Raising a lower bound for paired electrons, a few operators at a time: two empty orbitals and three lone pairs of 2-azabutadiene with its C1–C2 bond stretched to 2.90 Å

2-azabutadiene (C₃H₅N, SMILES C=CN=C, with its heavy atoms numbered from the left), with its C1–C2 bond stretched from 1.33 to 2.90 Å. We keep 6 electrons in 5 localized RHF/6-31G orbitals, and freeze the other 24. Filled in the mean field: 1 = sp(N), 2 = sp(C2), 3 = p(C1). Empty: 4 = p(C2), 5 = p′(C1).

We keep only the states in which every orbital is empty or holds a pair (seniority zero), so that each orbital is a pseudospin. Let b_p remove the pair from orbital p, and n_p = b_p†b_p. Operators on different orbitals commute, b_p b_p = 0 and b_p b_p† = 1 − n_p. Then H = Σ ε_p n_p + Σ_(p<q) [V_pq n_p n_q + K_pq (b_p†b_q + b_q†b_p)], where ε is the energy of a pair, V the repulsion of two pairs and K the exchange integral. It is defined by these rounded values, in millihartree, and any others are zero.
ε1 = −3478, ε2 = −3523, ε3 = −2480, ε4 = −3104, ε5 = −2655
V12 = 1114, V13 = 528, V14 = 1380, V15 = 603, V23 = 878, V24 = 1886, V25 = 1045, V34 = 694, V35 = 1966, V45 = 851
K12 = 6, K14 = 57, K15 = 1, K23 = 2, K24 = 62, K25 = 34, K34 = 3, K35 = 32, K45 = 3

E₀ is the lowest energy of this H for 3 pairs. Leaving out states can only raise the energy, so a lower bound for this H is not one for the whole active space. ⟨H⟩ is linear in the moments, the expectation values of normal-ordered products. As H is real, we can take the state to be real, so that a product and its adjoint have the same moment. Minimizing ⟨H⟩ over all values of the moments that meet a chosen set of necessary conditions is a semidefinite program, and gives a lower bound (the moment or sum-of-squares hierarchy, or bootstrap).

The conditions that we impose are:
- Products of occupations have the moments of some probability distribution over determinants with 3 pairs. Any other moment has the box bounds ±0.5.
- The square O†O has ⟨O†O⟩ ≥ 0 for every real combination O of the operators in a chosen basis, so that their moment matrix ⟨A†B⟩ is positive semidefinite. The basis can hold products of b, b† and n on up to two orbitals. The matrix has a block for each change in the number of pairs: b (with nb), b† (with nb†), b†b (with 1, n and nn), bb and b†b†. A moment enters the program when it first appears in H or in a condition, so a larger basis can bring new unknowns. So we test a candidate on the known part of its matrix, leaving out the operators whose products with it are new moments.

This H is small enough to diagonalize, so we do that first. To make a trial state, we take the main kets of the exact lowest state, and optimize and round their amplitudes. This trial state, which we don't normalize, gives an upper bound. Its kets list the orbitals that hold a pair.
ψ = 200|1 2 3⟩ − 79|1 2 5⟩ − 24|1 3 4⟩ + 10|1 4 5⟩ − 9|2 3 4⟩ − 4|1 3 5⟩ + 3|2 4 5⟩
Its energy is U ≈ −6984.360, and its correlation energy, counted from its first ket, is 23. The orbitals hold 2.00, 1.97, 1.73, 0.03 and 0.27 electrons. By the gap we mean U minus the lower bound, and by a gain or loss a rise or fall of the lower bound. We also use E₀ to judge our progress and decide when to stop.

We start with an empty basis. The bound is then −7161.0.

At each step we look for single operators or small groups that would rule out the current minimizer, and shortlist them, mainly by cheap estimates that use ψ. We try each candidate by solving again, and keep the one that raises the bound most per operator. Those that we show or work through are picked afterwards: the winner, and a sample that favours large gains and violations. Choices are made before rounding, and ties or very near ties are broken arbitrarily. Gains, losses and computed bounds follow from the rounded gaps, so a very small gain or loss shows as zero. Moments, matrix entries, weights and other diagnostics are each rounded from unrounded values, so they can disagree in the last digits, or show as zero when small. Numbers are computed in floating point unless they are called proved. Proved bounds are rounded outwards, and the windows between them come from the printed numbers, as do percentages. By the minimizer we mean the optimal moments, taken near their analytic centre if they aren't unique.

The dual solution is a certificate: it writes ⟨H⟩ as the bound plus nonnegative terms, such as weighted squares. A term's slack is its value in ψ, so the slacks add up to the gap and show where the bound, or ψ, falls short. In a tight certificate, an operator's square can therefore have a large weight only if the operator nearly annihilates ψ. A certificate's split into squares isn't unique, so squares that we quote in different places can come from different splits.

Step 1. The gap is 176.6. We try 22 candidates, and show 7.
(a) The minimizer has ⟨b2†b3⟩ = −0.5 (0.01 in ψ; coefficient 4 in ⟨H⟩, counting every term with this moment), ⟨b2†b5⟩ = −0.5 (−0.02 in ψ; coefficient 68 in ⟨H⟩), ⟨n2⟩ = 1, ⟨n3⟩ = 1, ⟨n5⟩ = 0 and ⟨b3†b5⟩ = −0.5. For O = b2† + b3† + 0.6 b5†,
⟨O†O⟩ = [1 − ⟨n2⟩] + [1 − ⟨n3⟩] + 0.36[1 − ⟨n5⟩] + 2⟨b2†b3⟩ + 1.2⟨b2†b5⟩ + 1.2⟨b3†b5⟩ = 0.00 + 0.00 + 0.36 − 1.00 − 0.60 − 0.60 = −1.84, against 0.04 in ψ.
Adding b2†, b3† and b5† would constrain ⟨b2†b5⟩, ⟨b3†b5⟩ and ⟨b2†b3⟩, whose box-bound terms have slack 33 + 10 + 2 = 45. They gain 53.2.
(b) The minimizer has ⟨b1†b2⟩ = −0.5 (0.01 in ψ; coefficient 12 in ⟨H⟩), ⟨b1†b4⟩ = −0.5 (−0.04 in ψ; coefficient 114 in ⟨H⟩), ⟨b2†b4⟩ = −0.5 (−0.12 in ψ; coefficient 124 in ⟨H⟩), ⟨n1⟩ = 1 and ⟨n4⟩ = 0. For O = b1† + b2† + 0.6 b4†,
⟨O†O⟩ = [1 − ⟨n1⟩] + [1 − ⟨n2⟩] + 0.36[1 − ⟨n4⟩] + 2⟨b1†b2⟩ + 1.2⟨b1†b4⟩ + 1.2⟨b2†b4⟩ = 0.00 + 0.00 + 0.36 − 1.00 − 0.60 − 0.60 = −1.84, against 0.19 in ψ.
Adding b1†, b2† and b4† would constrain ⟨b1†b4⟩, ⟨b2†b4⟩ and ⟨b1†b2⟩, whose box-bound terms have slack 52 + 47 + 6 = 105. They gain 115.0.
Gains from other candidates: the constant and b1†b4 → 54.5; n2 and b2†b4 → 54.4; b1, b2 and b4 → 110.1; b1† and n1b2† → 6.0; n1b4† and n4b1† → 54.5.
We keep b1†, b2† and b4†. To see why b2† and b4† go together, note that b2†|1 3 4⟩ = b4†|1 2 3⟩. These kets have amplitudes −24 and 200 in ψ, so they cancel in b2† + 0.12 b4†. Its square averages to 0.00035 in ψ, against 0.015 for b2† alone. The new certificate has b4† in the square of b2† + 0.92 b1† + 0.16 b4†, with weight 388, and its cross terms with b4† supply all of the coefficient 114 of ⟨b1†b4⟩ in ⟨H⟩.

In tables, O combines the new operators, and perhaps some already in the basis, so that its square has a negative average at the minimizer.

Step 2. The gap is 61.6. We try 22 candidates, and show 6.
The off-diagonal moments that lower the minimizer's energy most, relative to ψ, are ⟨b2†b5⟩ = −0.5 (−0.02 in ψ; coefficient 68 in ⟨H⟩), ⟨b3†b5⟩ = −0.5 (−0.34 in ψ; coefficient 64 in ⟨H⟩), ⟨b4†b5⟩ = −0.5 (0.00 in ψ; coefficient 6 in ⟨H⟩) and ⟨b3†b4⟩ = −0.5 (0.00 in ψ; coefficient 6 in ⟨H⟩).
The minimizer has ⟨b2†b5⟩ = −0.5 (−0.02 in ψ; coefficient 68 in ⟨H⟩), ⟨n5⟩ = 0 (0.14 in ψ), ⟨n2⟩ = 0.99 and ⟨n2n5⟩ = 0. For O = b2†b5 + 0.4 n2,
⟨O†O⟩ = [⟨n5⟩ − ⟨n2n5⟩] + 0.16⟨n2⟩ + 0.8⟨b2†b5⟩ = 0.00 + 0.16 − 0.40 = −0.24, against 0.15 in ψ.
Adding n2 and b2†b5 would constrain ⟨b2†b5⟩, whose box-bound term has slack 33. They gain 25.6.
Other candidates:
add | O | ⟨O†O⟩ | in ψ | gain
b2, b3, b5 | b5 + 0.5 b2 + 0.5 b3 | −0.75 | 0.24 | 30.3
b3† | b2† + b3† | −1.0 | 0.16 | 4.9
b3†, b5† | b2† + b3† + 0.6 b5† | −1.8 | 0.04 | 57.8
b5† | b1† + b2† + 0.7 b5† | −0.88 | 0.43 | 34.6
n2b5†, n5b2† | n5b2† + 0.4 n2b5† | −0.24 | 0.13 | 28.5
We keep b5†.

Step 3. The gap is 26.97. We try 22 candidates, and show 9.
Terms with most slack, taking at most one from each block: 64(0.5 + ⟨b3†b5⟩) has 10; 69⟨n1n2n5⟩ has 9; 6.0(0.5 + ⟨b3†b4⟩) has 3.0.
(a) The minimizer has ⟨b2†b3⟩ = −0.5 (0.01 in ψ; coefficient 4 in ⟨H⟩), ⟨n2⟩ = 0.97 and ⟨n2n3⟩ = 0.97. For O = b2† + n2b3†,
⟨O†O⟩ = [1 − ⟨n2⟩] + [⟨n2⟩ − ⟨n2n3⟩] + 2⟨b2†b3⟩ = 0.03 + 0.00 − 1.00 = −0.97, against 0.16 in ψ.
Adding n2b3† would bring in the new moments ⟨n2b1†b3⟩, ⟨n2b3†b4⟩ and ⟨n2b3†b5⟩, and constrain ⟨b2†b3⟩, whose box-bound term has slack 2.0. It gains 1.99.
(b) The minimizer has ⟨n3⟩ = 1. For O = b2† + b3†,
⟨O†O⟩ = [1 − ⟨n2⟩] + [1 − ⟨n3⟩] + 2⟨b2†b3⟩ = 0.03 + 0.00 − 1.00 = −0.97, against 0.16 in ψ.
Adding b3† would bring in the new moment ⟨b1†b3⟩, and constrain ⟨b3†b5⟩, ⟨b3†b4⟩ and ⟨b2†b3⟩, whose box-bound terms have slack 10.1 + 3.0 + 2.0 = 15.1. It gains 23.14.
Gains from other candidates: n3 and b3†b5 → 19.21; b2, b3 and b5 → 22.08; b3 and b5 → 19.21; n5b2† → 0.85; n4b3† → 2.85; n5b3† → 19.21; n4b5† and n5b4† → 1.15.
We keep b3†. Note that b3†|1 2 5⟩ = b5†|1 2 3⟩. These kets have amplitudes −79 and 200 in ψ, so they cancel in b3† + 0.4 b5†. Its square averages to less than 0.0001 in ψ, against 0.14 for b3† alone. The new certificate has b3† in the square of b3† + 0.39 b5† + 0.04 b4† + …, with weight 82, and its cross terms with b3† supply all of the coefficient 64 of ⟨b3†b5⟩ in ⟨H⟩.

Step 4. The gap is 3.83. We try 22 candidates, and show 9.
Terms with most slack: 4.6(0.5 − ⟨b4†b5⟩) has 2.3; the square of b2† + 0.12 b4† + 0.06 b5† + 0.04 b1† + … with weight 501 has 1.0.
(a) The minimizer has ⟨b4†b5⟩ = 0.5 (0.00 in ψ; coefficient 6 in ⟨H⟩), ⟨n4⟩ = 0.03, ⟨n5⟩ = 0.14 and ⟨n4n5⟩ = 0.03. For O = n4b5† − 0.9 n5b4†,
⟨O†O⟩ = [⟨n4⟩ − ⟨n4n5⟩] + 0.81[⟨n5⟩ − ⟨n4n5⟩] − 1.8⟨b4†b5⟩ = 0.00 + 0.09 − 0.90 = −0.81, against 0.12 in ψ.
Adding n4b5† and n5b4† would bring in 6 new moments, and constrain ⟨b4†b5⟩, whose box-bound term has slack 2.30. They gain 2.22, and separately they gain 1.82 and 0.80.
(b) The minimizer has ⟨b3†b4⟩ = −0.228 (0.00 in ψ; coefficient 6 in ⟨H⟩), ⟨n4⟩ = 0.028 and ⟨n3n4⟩ = 0.002. For O = n4b3† + 0.2 b4†,
⟨O†O⟩ = [⟨n4⟩ − ⟨n3n4⟩] + 0.04[1 − ⟨n4⟩] + 0.4⟨b3†b4⟩ = 0.026 + 0.039 − 0.091 = −0.026, against 0.041 in ψ.
Adding n4b3† would bring in the new moments ⟨n4b1†b3⟩, ⟨n4b2†b3⟩ and ⟨n4b3†b5⟩. It gains 0.32.
(c) The minimizer has ⟨b4†b5⟩ = 0.5 (0.00 in ψ; coefficient 6 in ⟨H⟩). For A = n4b5† and B = b4†,
⟨A†A⟩ = ⟨n4⟩ − ⟨n4n5⟩ = 0.00
⟨A†B⟩ = ⟨b4†b5⟩ = 0.5, ⟨B†B⟩ = 1 − ⟨n4⟩ = 0.97
So O = A − 0.4B has ⟨O†O⟩ = −0.24, against 0.17 in ψ.
Adding n4b5† would bring in the new moments ⟨n4b1†b5⟩, ⟨n4b2†b5⟩ and ⟨n4b3†b5⟩, and constrain ⟨b4†b5⟩, whose box-bound term has slack 2.30. It gains 1.82.
Gains from other candidates: the constant, n4 and b4†b5 → 2.07; the constant and b4†b5 → 0.67; the constant, b4†b5 and n1n5 → 0.80; n4 and b4†b5 → 2.07; b5†b4 and n5 → 2.21; b4 and b5 → 2.05.
We keep n4b5†.

If a square averages to −v at the minimizer, forcing it up to zero should raise the bound by about kv²/2, where k is its stiffness. A new operator often gains more than that, since it allows other squares too. One extra solve gives the stiffness of every square: 1/k = gᵀ(∇²Φ)⁻¹g, where g is the gradient of that average with respect to the independent moments, and Φ = −μ Σ log det is the interior-point solver's barrier, summed over the blocks and scalar inequalities, at the central path's point with μ = gap/200. These estimates can be a poor guide, so we leave them out at steps where box bounds account for much of the gap, and out of a step's table, or its set of worked examples, if that has an estimate far above the gap.

Step 5. The gap is 2.007. We try 22 candidates, and show 10.
The minimizer has ⟨b4†b5⟩ = 0.15 (0.00 in ψ; coefficient 6 in ⟨H⟩), ⟨n4⟩ = 0.02, ⟨n5⟩ = 0.14 and ⟨n4n5⟩ = 0. For O = n4 − 0.7 b4†b5,
⟨O†O⟩ = ⟨n4⟩ + 0.49[⟨n5⟩ − ⟨n4n5⟩] − 1.4⟨b4†b5⟩ = 0.020 + 0.069 − 0.210 = −0.121, against 0.079 in ψ.
Adding n4 and b4†b5 would give the enlarged matrix the lowest eigenvalue −0.081, whose eigenvector's square has stiffness 340, which suggests a gain of 1.1. They gain 0.257.
Other candidates:
add | lowest eigenvector of the enlarged matrix | eigenvalue −v | eigenvector's square in ψ | k | kv²/2 | gain
b2†b5, n4, n2n4 | 0.8 b2†b5 + 0.6 n2n4 + 0.3 n4 | −0.024 | 0.0042 | 2300 | 0.66 | 0.266
b4†b3, n4, b4†b5 | 0.7 n4 − 0.7 b4†b5 − 0.2 b4†b3 | −0.10 | 0.015 | 350 | 1.8 | 0.509
b5†b4, n5 | 0.8 b5†b4 − 0.6 n5 | −0.081 | 0.051 | 390 | 1.3 | 0.390
b3, b4, b5 | 0.7 b4 − 0.7 b5 − 0.2 b3 | −0.10 | 0.014 | 300 | 1.5 | 0.361
b5, n2b5, n4b2 | 0.7 n4b2 + 0.5 b5 − 0.5 n2b5 | −0.014 | 0.0019 | 7500 | 0.74 | 0.266
n4b2, n4b5 | 0.7 n4b5 + 0.7 n4b2 | −0.019 | 0.0021 | 3300 | 0.60 | 0.266
n4b2† | 0.8 b2† − 0.5 n4b2† + 0.06 b5† + 0.03 b4† + … | −0.0023 | 0.0014 | 180000 | 0.48 | 1.237
n5b4† | 0.8 n4b5† − 0.6 n5b4† + 0.08 b5† − 0.05 b4† | −0.089 | 0.068 | 320 | 1.3 | 0.397
b2b4, b4b5 | 0.7 b4b5 + 0.7 b2b4 | −0.019 | 0.0021 | 3300 | 0.60 | 0.266
We keep n4b2†.

Step 6. The gap is 0.770. We try 22 candidates, and show 7.
Terms with most slack: the square of n4b5† − 0.7 b3† + 0.51 b1† + 0.43 n4b2† + … with weight 16 has 0.62.
The minimizer has ⟨n4b2†b5⟩ = −0.019 (0.000 in ψ; coefficient 0 in ⟨H⟩), ⟨n2n4⟩ = 0.002 and ⟨n4n5⟩ = 0. For O = n4b2 + n4b5,
⟨O†O⟩ = ⟨n2n4⟩ + ⟨n4n5⟩ + 2⟨n4b2†b5⟩ = 0.002 + 0.000 − 0.038 = −0.036, against 0.0042 in ψ.
Adding n4b2 and n4b5 would give eigenvalue −0.018 and stiffness 7700, so we expect 1.2, except that a gain can't exceed the gap. They gain 0.290.
Other candidates:
add | eigenvector | −v | in ψ | k | kv²/2 | gain
b2†b5, b4†b2, n4 | 0.7 b2†b5 + 0.7 n4 + 0.09 b4†b2 | −0.017 | 0.0022 | 7900 | 1.1 | 0.288
b2†b5, n2n4 | 0.7 b2†b5 + 0.7 n2n4 | −0.018 | 0.0022 | 7700 | 1.2 | 0.288
b5†b4, n5 | 0.8 b5†b4 − 0.5 n5 | −0.071 | 0.048 | 830 | 2.1 | 0.386
n5b2† | 0.7 n5b2† + 0.6 n4b5† + 0.2 b2† + 0.2 n4b2† + … | −0.016 | 0.011 | 5500 | 0.70 | 0.220
n5b4† | 0.8 n4b5† − 0.5 n5b4† + 0.07 b5† − 0.05 b4† | −0.077 | 0.062 | 650 | 1.9 | 0.390
b2b4, b4b5 | 0.7 b4b5 + 0.7 b2b4 | −0.018 | 0.0021 | 7700 | 1.2 | 0.290
We keep n5b4†.

Step 7. The gap is 0.380. We try 22 candidates, and show 9.
(a) The minimizer has ⟨n5⟩ = 0.140 (0.135 in ψ) and ⟨n5b3†b4⟩ = −0.020 (−0.001 in ψ; coefficient 0 in ⟨H⟩). For A = b4†, B = n3b4†, C = n5b4† and D = b3†,
⟨A†A⟩ = 1 − ⟨n4⟩ = 0.9827
⟨A†B⟩ = ⟨n3⟩ − ⟨n3n4⟩ = 0.84846, ⟨B†B⟩ = ⟨n3⟩ − ⟨n3n4⟩ = 0.8485
⟨A†C⟩ = ⟨n5⟩ − ⟨n4n5⟩ = 0.13463, ⟨B†C⟩ = ⟨n3n5⟩ − ⟨n3n4n5⟩ = 0.00044, ⟨C†C⟩ = ⟨n5⟩ − ⟨n4n5⟩ = 0.1346
⟨A†D⟩ = ⟨b3†b4⟩ = −0.0497, ⟨B†D⟩ = ⟨b3†b4⟩ = −0.0497, ⟨C†D⟩ = ⟨n5b3†b4⟩ = −0.0205, ⟨D†D⟩ = 1 − ⟨n3⟩ = 0.14
So O = A − B − C − 0.1D has ⟨O†O⟩ = −0.0022, against 0.0015 in ψ.
Adding n3b4† would bring in the new moments ⟨n3b1†b4⟩, ⟨n3b2†b4⟩ and ⟨n3b4†b5⟩, and give eigenvalue −0.00087 and stiffness 39000, so we expect 0.015. It gains 0.093.
(b) The minimizer has ⟨n5b3†b4⟩ = −0.020 (−0.001 in ψ; coefficient 0 in ⟨H⟩). For A = b4†b5, B = n4n5 and C = b4†b3,
⟨A†A⟩ = ⟨n5⟩ − ⟨n4n5⟩ = 0.135
⟨A†B⟩ = 0, ⟨B†B⟩ = ⟨n4n5⟩ = 0.006
⟨A†C⟩ = ⟨b3†b5⟩ − ⟨n4b3†b5⟩ = −0.339, ⟨B†C⟩ = ⟨n5b3†b4⟩ = −0.020, ⟨C†C⟩ = ⟨n3⟩ − ⟨n3n4⟩ = 0.848
So O = A + 0.7B + 0.4C has ⟨O†O⟩ = −0.0088, against 0.0011 in ψ.
Adding b4†b3, b4†b5 and n4n5 would give eigenvalue −0.0060 and stiffness 12000, so we expect 0.22. They gain 0.146.
Gains from other candidates: b3†b4 and n3n5 → 0.066; b4, n3b4 and n5b3 → 0.066; b4 and n5b3 → 0.065; b4, n5b3 and n5b4 → 0.066; n5b3 and n5b4 → 0.066; n5b1† → 0.021; n5b3† → 0.075.
We keep n3b4†. Note that n3b4†|1 2 3⟩ = b4†|1 2 3⟩. So this ket of ψ is annihilated by n3b4† − b4†. Its square averages to 0.13 in ψ, against 0.85 for n3b4† alone. The new certificate has n3b4† in the square of b3† + 0.59 n3b4† − 0.56 b4† + 0.56 n5b4† + …, with weight 9.3.

Step 8. The gap is 0.287. We try 22 candidates.
Terms with most slack: the square of b1† − 0.87 n4b2† − 0.86 b3† − 0.34 b5† + … with weight 84 has 0.11; 6.9⟨n1n3n4⟩ has 0.08.
As a check, we then solve for each operator not yet in block b†, with these gains: n1b2† → 0.000; n2b1† → 0.000; n1b3† → 0.000; n3b1† → 0.018; n1b4† → 0.000; n4b1† → 0.000; n1b5† → 0.005; n5b1† → 0.018; n2b3† → 0.067; n3b2† → 0.100; n2b4† → 0.005; n2b5† → 0.000; n5b2† → 0.099; n4b3† → 0.091; n3b5† → 0.013; n5b3† → 0.076.
The best of these is also the best of our candidates. We keep n3b2†. Note that n3b2†|1 3 4⟩ = n3b4†|1 2 3⟩. These kets have amplitudes −24 and 200 in ψ, so they cancel in n3b2† + 0.12 n3b4†. Its square averages to 0.00035 in ψ, against 0.013 for n3b2† alone. The new certificate has n3b2† in the square of n3b2† − 0.95 n4b2† + 0.46 b2† + 0.12 n3b4† + …, with weight 295.

Step 9. The gap is 0.187. We try 22 candidates, and show 6.
add | eigenvector | −v | in ψ | k | kv²/2 | gain
b1†b5, b4†b5 | b1†b5 + 0.04 b4†b5 | −0.00025 | 0.000003 | 1900000 | 0.059 | 0.019
n5b1† | 0.8 n5b1† + 0.5 b1† + 0.04 n5b4† + … | −0.00040 | 0.000009 | 740000 | 0.059 | 0.019
n2b4† | 0.6 n4b2† − 0.6 b4† + 0.3 n5b4† + 0.3 n2b4† + … | −0.000067 | 0.0000089 | 13000000 | 0.029 | 0.013
n3b5† | 0.7 b5† − 0.7 n3b5† + 0.2 b3† − 0.1 n5b4† + … | −0.00071 | 0.00087 | 14000 | 0.004 | 0.016
n5b3† | 0.8 b3† − 0.5 n5b3† + 0.1 b5† + … | −0.00061 | 0.00071 | 110000 | 0.020 | 0.075
b3†b4†, b3†b5† | b3†b5† − 0.09 b3†b4† | −0.0012 | 0.0012 | 5600 | 0.004 | 0.016
We keep n5b3†. Note that n5b3†|1 2 5⟩ = b3†|1 2 5⟩. So this ket of ψ is annihilated by n5b3† − b3†. Its square averages to 0 in ψ, against 0.14 for n5b3† alone. The new certificate has n5b3† in the square of n5b3† − 0.94 b3† + 0.024 b5† + …, with weight 1327, and its cross terms with n5b3† supply all of the coefficient 64 of ⟨b3†b5⟩ in ⟨H⟩.

Step 10. The gap is 0.112. We try 22 candidates, and show 9.
Terms with most slack: the square of n4b2† + 0.82 n3b2† + 0.62 b2† + 0.24 b1† + … with weight 83 has 0.053; 84⟨n2n4n5⟩ has 0.016.
add | eigenvector | −v | in ψ | k | kv²/2 | gain
1, b3†b4, b3†b5 | 0.9 b3†b4 − 0.4 b3†b5 − 0.2 | −0.0037 | 0.0057 | 320 | 0.002 | 0.003
n3, b3†b4, b3†b5 | 0.7 b3†b5 − 0.7 b3†b4 + 0.3 n3 | −0.010 | 0.0014 | 230 | 0.012 | 0.012
n5b1† | 0.8 n5b1† + 0.5 b1† + 0.04 n5b4† + … | −0.00040 | 0.000008 | 830000 | 0.066 | 0.019
n5b2† | 0.8 n5b2† + 0.3 n3b2† + 0.3 b2† + 0.3 n4b2† + … | −0.00023 | 0.00034 | 500000 | 0.013 | 0.023
n3b5† | 0.7 b5† − 0.6 n3b5† + 0.1 b3† + 0.1 n5b3† + … | −0.00072 | 0.00086 | 13000 | 0.003 | 0.014
b1b4, b2b4, b4b5 | 0.8 b2b4 + 0.5 b4b5 − 0.2 b1b4 | −0.0016 | 0.00076 | 19000 | 0.024 | 0.040
b2b3, b3b5 | b3b5 + 0.024 b2b3 | −0.000053 | 0.000016 | 24000000 | 0.034 | 0.020
b1†b3†, b2†b3† | b1†b3† − 0.3 b2†b3† | −0.00022 | <0.000001 | 3000000 | 0.073 | 0.019
b3†b4†, b3†b5†, b4†b5† | 0.7 b3†b5† − 0.7 b3†b4† − 0.3 b4†b5† | −0.011 | <0.0001 | 210 | 0.013 | 0.014
We keep n5b2†.

With 12 operators added, the bound is −6984.449 and the gap is 0.089. We stop here, because little is left to gain in this way.

Gains from completing one block: b†b → 0.062; b → 0.062; b† → 0.045; bb → 0.056; b†b† → 0.041.
Putting every allowed operator into the basis would leave a gap of 0.027.

A cheaper search takes the candidate with the highest score per operator at each step, without trying the others. Let −v be the lowest eigenvalue that the candidate's block would have at the minimizer, and s the average in ψ of that eigenvector's square. From the same start, each score picks up to 12 operators, and stops sooner if it finds no candidate that fits. These are its picks, and the gap after each:
By the violation v: b1, b4 and b5 → 122.1; b2 → 45.5; b3 → 30.1; b1† and b2† → 28.93; b3† → 19.77; b5† → 13.26; n3b2† → 12.91; n5b2† → 7.14; n3b5† → 4.39.
By the relative violation v/(v + s): b3† and b5† → 157.5; b2† → 123.4; n2b1† → 117.4; n2b4† → 67.2; b4† → 59.5; n4b1† → 4.79; n5b1† → 3.80; n5b2† → 3.72; n2b5† → 3.70; n2b3† → 3.12; n4b5† → 1.360.
By their product v²/(v + s): b2†, b3† and b5† → 123.4; b1† → 116.4; b4† → 3.83; n4b5† and n5b4† → 1.610; n4b3† → 1.596; n3b4† → 1.384; n3b2† → 1.360; n5b2† → 0.521; n2b1† → 0.156.
The search above left 0.089 after 12 operators.

For a proof in whole numbers, we take the conditions that we chose, and leave out operators or split blocks wherever that loses little. We then search for whole numbers near their sum-of-squares certificate for 20⟨H⟩, by lattice reduction and simulated annealing. Each Gram matrix Z below is given by its lower triangle. It is positive semidefinite, since in Gaussian elimination every pivot is positive, and so Σ Z_AB ⟨A†B⟩ ≥ 0.

b1†: 26407
n5b3†: 0 23370
n3b2†: 0 −1985 22014
b3†: 0 −21789 728 21812
b2†: 120 2385 −8598 −688 17158
n4b2†: 0 0 −6123 0 −8248 16965
n5b2†: 0 −881 7774 481 −8268 419 8074
b5†: 20 626 0 14 641 −315 39 271
n3b4†: 0 −218 1778 171 0 −875 0 21 223
b4†: 1140 218 −903 −111 47 1193 0 22 −115 206
n4b5†: 0 0 0 0 −265 402 178 −1 −21 38 22
Pivots: 26407, 23370, 21845, 1439, 12841, 6822, 2767, 0.27, 1.9, 0.02, 1.9

Subtract the averages of all these from 20⟨H⟩. For example, these coefficients of 20⟨H⟩ split as follows:
⟨b1†b2⟩: 240 = 240 (b†)
⟨b1†b4⟩: 2280 = 2280 (b†)
⟨b2†b3⟩: 80 = 80 (b†)
⟨b2†b4⟩: 2480 = 2480 (b†)
⟨b2†b5⟩: 1360 = 1360 (b†)
⟨b3†b5⟩: 1280 = 1280 (b†)
The part of the remainder that has only occupations is −65854 − 43153⟨n1⟩ − 53302⟨n2⟩ − 32599⟨n3⟩ − 62363⟨n4⟩ − 24159⟨n5⟩ + 22280⟨n1n2⟩ + 10560⟨n1n3⟩ + 27600⟨n1n4⟩ + 12060⟨n1n5⟩ + 22378⟨n2n3⟩ + 38189⟨n2n4⟩ + 12438⟨n2n5⟩ + 26119⟨n3n4⟩ + 3564⟨n3n5⟩ + 16202⟨n4n5⟩ − 12246⟨n2n3n4⟩ + 15548⟨n2n3n5⟩ + 838⟨n2n4n5⟩.
Its lowest values on determinants are −139690 on n1n2n3, −139690 on n1n2n5, −139690 on n1n3n4, −139678 on n2n3n4, −139667 on n1n4n5 and −139581 on n1n3n5.
Every other moment cancels.
So E₀ ≥ −139690/20. The computed bound was −6984.449, so this shorter proof gives up 0.051.

With the trial state, we have proved −6984.500 ≤ E₀ ≤ −6984.359, a window of 0.141, or 0.61% of ψ's correlation energy. Our earlier diagonalization gave E₀ ≈ −6984.387, so the lower bound is off by 0.113 and the upper by 0.028.